Three polarized electrons on a sphere around a monopole

Three polarized electrons move on a continuous sphere of radius R = 8 bohr, pierced evenly by nine flux quanta (all Landau levels, no Zeeman term). In units of R and ħ²/mR², and with kinetic momenta π, H = Σ½πᵢ² + ΣV over three pairs, with V = 8/r along the chord r. E is the lowest level with L = 7/2.

Bounds are rounded outwards (lower ones down, upper ones up). Gaps come from the printed numbers.

Shells l = 9/2, 11/2, 13/2, 15/2, … have energies 2.25, 7.75, 14.25, 21.75, … This symmetry first occurs in the configuration (9/2)³, and has 1, 4, 4, 3, 1, 8, 3, … multiplets at kinetic energies 6.75, 12.25, 17.75, 18.75, 23.25, 24.25, 26.25, … So r ≤ 2 gives E ≥ 6.75 + 3 × 4 = 18.75.

In Legendre polynomials 1/r = ΣPₖ and r = 4/3 − (4/5)P₁ − (4/21)P₂ − (4/45)P₃ − (4/77)P₄ − … By exchange symmetry and angular momentum J, that state and the first of some other symmetries have these numbers of pairs.
pair | J | ⟨1/r⟩ = ⟨P₀⟩ + ⟨P₁⟩ + … | ⟨r⟩ | L = 7/2 | L = 5/2 | L = 3/2 | L = 11/2
(9/2)², antisymmetric | 2 | 1 − 87/121 + 43/121 − 161/1573 + 3/1573 + … = 1932/3553 | 1.84954 | 52/33 | 5/6 | 0 | 17/33
(9/2)², antisymmetric | 4 | 1 − 59/121 + 1/121 + 2429/20449 − 1051/20449 + … ≈ 0.592322 | 1.71384 | 60/143 | 13/22 | 24/11 | 170/143
(9/2)², antisymmetric | 6 | 1 − 15/121 − 32/121 + 1120/20449 + 984/20449 + … ≈ 0.704361 | 1.47580 | 1/165 | 52/33 | 9/11 | 56/165
(9/2)², antisymmetric | 8 | 1 + 45/121 − 12/121 − 2940/20449 − 1116/20449 + … ≈ 1.06345 | 1.07068 | 714/715 | 0 | 0 | 684/715
For L = 7/2, first order is 6.75 + 8 × (0.85684 + 0.24853 + 0.00427 + 1.06196), so E ≤ 24.123. Bazley's V ≥ Π(ΠV⁻¹Π)⁻¹Π, with Π projecting on this configuration, puts 1/⟨r⟩ for ⟨1/r⟩, giving 6.75 + 8 × (0.85197 + 0.24482 + 0.00411 + 0.93268) ≈ 23.019, but the untouched levels start at 12.25, so only that much is proved.

Projecting V + c on all products under a kinetic cut leaves the others above cut − 3c. For example 1/(V + 10.3) ≈ 0.0590 − 0.0169P₁ − 0.00960P₂ − 0.00617P₃ − … Against Rayleigh–Ritz there, relative to the Coulomb shift 16.4:
cut | multiplets | c | lower | upper | gap | time
18.75 | 9 | 0 | 18.750 | 23.136 | 27% | 70 ms
29.75 | 24 | 2.2 | 23.1073 | 23.1165 | 0.056% | 0.25 s
38.25 | 49 | 5 | 23.1095 | 23.1144 | 0.030% | 0.51 s
54.25 | 109 | 10.3 | 23.1109 | 23.1131 | 0.013% | 18 s (with set-up for all rows)
At the last cut c = 0 would give 23.1100. Altogether 23.1109 ≤ E ≤ 23.1131. In the trial state's main configurations, the projected (and trial) state has weight 0.889 (0.888) in (9/2)³, 0.105 (0.106) in (9/2)²(11/2) and 0.005 (0.005) in (9/2)(11/2)², and its pairs average P₁ ≈ −0.366 (−0.366), P₂ ≈ 0.038 (0.038) and P₃ ≈ −0.015 (−0.015).

The same method encloses those other symmetries' lowest levels.
symmetry | first in | first order | lowest level | against E
L = 5/2 | (9/2)³ | 6.75 + 8 × (0.45314 + 0.35001 + 1.10990) ≈ 22.054 | [21.90058, 21.90102] | 1.20988 to 1.21252 below
L = 3/2 | (9/2)³ | 6.75 + 8 × (1.29234 + 0.57630) ≈ 21.699 | [21.60334, 21.60365] | 1.50725 to 1.50976 below
L = 11/2 | (9/2)³ | 6.75 + 8 × (0.28012 + 0.70416 + 0.23906 + 1.01734) ≈ 24.675 | [23.6054, 23.6085] | 0.4923 to 0.4976 above